Magnetization steps of spins 1/2 on a polyhedron of 12 triangles, 6 quadrilaterals and 2 hexagons

All 18 sites have spin s = 1/2. H = Σ J Sᵢ·Sⱼ over 36 bonds:
J = 1 on the path 1–2–…–18, 1–6, 1–9, 2–9, 3–8, 4–8, 5–7, 7–9, 7–10, 7–14, 8–14, 8–17, 9–17, 10–12, 10–14, 10–17, 11–18, 13–15, 14–17, 16–18
Bound the lowest energy E(S) of each total spin. With M the total Sᶻ, which M are provably the ground state's in H − hM?

Bounds on E(S) are rounded outwards (lower ones down, upper ones up), and the largest ε is rounded up. Gaps, steps and percentages come from the printed numbers.

The polarized state has E(9) = 36×0.25 = 9. A magnon Σ uᵢS⁻ᵢ lowers this by ε if εuᵢ = Σⱼ J sⱼ(uᵢ − uⱼ). Here Σⱼ J sⱼ is 1.5 on {1…6,11,12,13,15,16,18} and 3 on {7,8,9,10,14,17}, which leads to ε(ε − 3/2)(ε − 5/2)²(ε² − (7/2)ε + 1)(ε³ − 6ε² + (21/2)ε − 41/8)²(ε³ − 7ε² + (27/2)ε − 57/8)² = 0. The largest ε is the top root of ε³ − 7ε² + (27/2)ε − 57/8, just under 4.1756 (2-fold). Magnons are bosons whose hard cores and SᶻSᶻ repulsion (J > 0) only raise the energy, so E(9 − k) ≥ 9 − 4.1756k, and ε is the saturation field.

For S = 7, split H − 2.5M into solvable pieces, whose minima add up to a lower bound. S(A) sums the spins on the sites A, and a ⊗ b → c gives the sizes of two spins and of their sum. M′ is a piece's own M:
  S₁·S₆ − M′ is least at 1/2 ⊗ 1/2 → 0: −0.75 − 1×0 = −0.75; likewise S₂·S₃, S₄·S₅, S₁₁·S₁₈, S₁₂·S₁₃ and S₁₅·S₁₆
  0.5 S(1,2,9)² − 1.5M′ is least at spin 1/2: 0.5×0.75 − 1.5×(1/2) = −0.375; likewise S(3,4,8)², S(5,6,7)², S(10,11,12)², S(13,14,15)² and S(16,17,18)²
  0.25 S(7,8,9)² − 0.1M′ is least at spin 1/2: 0.25×0.75 − 0.1×(1/2) = 0.1375; likewise S(10,14,17)²
  0.25 S(7,8,14)² − 0.3M′ is least at spin 1/2: 0.25×0.75 − 0.3×(1/2) = 0.0375; likewise S(7,9,10)², S(7,10,14)², S(8,9,17)², S(8,14,17)² and S(9,10,17)²
Bonds in several pieces get their full J: 2×0.5 = 1 on 7–8, 7–10 (and bonds equivalent by symmetry). The pieces' fields total 1.5 + 1 = 2.5 on 1…6, 11, 12, 13, 15, 16, 18; 1.5 + 3×0.3 + 0.1 = 2.5 on 7, 8, 9, 10, 14, 17. Subtract the squares' s(s+1) terms, 11.25. The sum is −6×0.75 − 6×0.375 + 2×0.1375 + 6×0.0375 − 11.25 = −17.5, so at M = S, E(S) ≥ −17.5 + 2.5S.

A moment bound minimizes ⟨H⟩ requiring only ⟨O†O⟩ ≥ 0 for spin polynomials O of a given degree, and that S² acts as S(S+1) in the moments used. From degree 2 it also uses two facts about a sector's lowest state: ⟨[H, Sᵢ·Sⱼ×Sₖ]⟩ = 0, and ⟨[O, [H, O]]⟩ ≥ 0 for O = Σ c Sᵢ·Sⱼ. At S = 7 the sizes are 18 (<0.1 s) and 842 (3 s) moments. Certified bounds on E(S), with the pieces retuned for each S:
S | multiplets | magnons ≥ | pieces ≥ | degree 1 ≥ | degree 2 ≥ | trial ≤
8 | 17 | 4.824 | 4.500 | −4.608 | 4.803 | 4.825
7 | 135 | 0.648 | 0.000 | −7.084 | 1.401 | 1.531
6 | 663 | −3.527 | −2.500 | −9.251 | −1.383 | −1.091
5 | 2244 | −7.703 | −5.000 | −11.108 | −3.725 | −3.207
4 | 5508 | −11.878 | −7.500 | −12.655 | −5.714 | −5.084
3 | 9996 | −16.054 | −10.000 | −13.893 | −7.304 | −6.681
2 | 13,260 | −20.230 | −11.000 | −14.822 | −8.431 | −7.845
1 | 11,934 | −24.405 | −12.000 | −15.441 | −9.159 | −8.618
0 | 4862 | −28.581 | −12.000 | −15.751 | −9.482 | −9.311

Relative to the spectrum's width, about 9 + 9.311 = 18.311, the worst gaps to the trial energies are 105% for magnons (at S = 0), 18% for pieces (at S = 1), 52% for degree 1 (at S = 8) and 3.4% for degree 2 (at S = 4).

M = S is lowest wherever its trial energy − hS is below the lower bound − hS′ of every other spin S′. That proves these steps below saturation:
  M = 0 between h = 0 and −9.159 + 9.311 = 0.152
  M = 7 between h = 1.531 + 1.383 = 2.914 and 4.824 − 1.531 = 3.293
  M = 8 between h = 4.825 − 1.401 = 3.424 and 9 − 4.825 = 4.175
The widest of these, at 8/9 of the full M, spans 18% of the saturation field. The table leaves M = 1, 2, 3, 4, 5 and 6 undecided.